A donor off centre in a square quantum well

An electron between hard walls at z = 0 and 1 has H = ½p² − 1/r, with r measured from z = 0.375 on the axis, in effective atomic units. In the continuum, enclose E, the lowest level with L_z = −1, measured from ½π².

Bounds are rounded outwards (lower ones down, upper ones up), with the costs Δ rounded down, and θ and the lowest K up. Percentages come from the printed bounds, and the one after “at most” is rounded up.

With ρ the distance in the plane, 1/r ≤ 1/ρ gives the two-dimensional level n = 3/2, E ≥ −2/9.

Subband n is sin(nπz). The next six subbands, 2, 3, 4, 5, 6 and 7, cost 3, 8, 15, 24, 35 and 48 times ½π² more than the lowest, or at least Δ = 14.8, 39.4, 74, 118, 172 and 236. Hydrogen's level n = 2 gives ⟨1/r⟩ ≤ √(2⟨K⟩)/2 for the whole kinetic energy K. The ratio of that bound to K's excess over the threshold falls as K grows. So in the higher subbands it is greatest at their lowest K, about 19.8, where it's √39.6/29.6 ≤ θ = 0.22. So 0.78Δ is left after the attraction. Let V(ρ) be the elements of 1/r from the lowest subband, with V₁ the diagonal one. Keeping that subband alone, the planar well of depth V₁ bounds E from above. Completing a square with each higher subband's remaining cost gives the deeper well W = V₁ + ΣV²/(0.78Δ), which bounds it from below. The table shows three of the V. Its W sums five, unrounded, and charges the rest of the variance to the sixth Δ.
ρ | 1/ρ | V₁ | V to 2 | V to 3 | V to 4 | variance of 1/r | W | 0.99/ρ + 0.003
0.04 | 25.0 | 8.71 | 3.7 | −2.3 | −3.5 | 42 | 10.4 | 24.8
0.07 | 14.3 | 6.89 | 2.5 | −1.6 | −2.0 | 14 | 7.58 | 14.1
0.1 | 10.0 | 5.77 | 1.8 | −1.2 | −1.2 | 6.3 | 6.11 | 9.90
0.2 | 5.00 | 3.80 | 0.73 | −0.51 | −0.31 | 0.89 | 3.86 | 4.95
0.4 | 2.50 | 2.24 | 0.20 | −0.15 | −0.035 | 0.065 | 2.25 | 2.48
0.7 | 1.43 | 1.37 | 0.052 | −0.042 | −0.0017 | 0.0045 | 1.37 | 1.42
1 | 1.00 | 0.978 | 0.020 | −0.016 | 3.6e-4 | 6.7e-4 | 0.978 | 0.993
2 | 0.500 | 0.497 | 0.0027 | −0.0023 | 1.7e-4 | 1.3e-5 | 0.497 | 0.498
4 | 0.250 | 0.250 | 3.5e-4 | −2.9e-4 | 2.6e-5 | 2.1e-7 | 0.250 | 0.251
8 | 0.125 | 0.125 | 4.4e-5 | −3.7e-5 | 3.5e-6 | 3.4e-9 | 0.125 | 0.127
The last column is proved to exceed W, so E ≥ −0.003 − 0.99²/(2·1.5²) ≥ −0.221. The mean squared separation along z is 1·(19/192 − 0.5/π²) ≈ 0.048298, so far out V₁ ≈ 1/ρ − 0.0241/ρ³.

Fine staircases put V₁'s level between −0.216383 and −0.216321, so E ≤ −0.216321. All the V² add up to the variance of 1/r in the lowest subband, so W's sum can stop after a few terms, with the remainder charged to the next Δ:
terms | next Δ | lower | gap/binding | seconds
0 | 14.8 | −0.216465 | 0.067% | 0.7
1 | 39.4 | −0.216444 | 0.057% | 0.7
2 | 74 | −0.216442 | 0.056% | 0.8
3 | 118 | −0.216442 | 0.056% | 0.8
5 | 236 | −0.216442 | 0.056% | 0.8
So one subband misses at most 0.056% of the binding energy, which is taken at the upper bound. The staircases' own error is 51% of the last gap.

The one-subband state has ⟨ρ⟩ ≈ 3.09 and ⟨V₁⟩ ≈ 0.423, and ⟨V²⟩/Δ is 5.2e-4/14.8 ≈ 3.5e-5 for 2, 2.8e-4/39.4 ≈ 7.1e-6 for 3, 8.9e-5/74 ≈ 1.2e-6 for 4, 4.4e-6/118 ≈ 3.7e-8 for 5 and 8.7e-6/172 ≈ 5.1e-8 for 6 (uncertified).

Scaling the whole geometry, with each E measured from its own subband:
width | θ | lower | upper | gap/binding
0.3 | 0.064 | −0.2215334 | −0.2214682 | 0.029%
0.6 | 0.13 | −0.2197455 | −0.2196729 | 0.033%
0.8 | 0.18 | −0.2181870 | −0.2180983 | 0.041%
1 | 0.22 | −0.216442 | −0.216321 | 0.056%
1.2 | 0.26 | −0.214577 | −0.214404 | 0.081%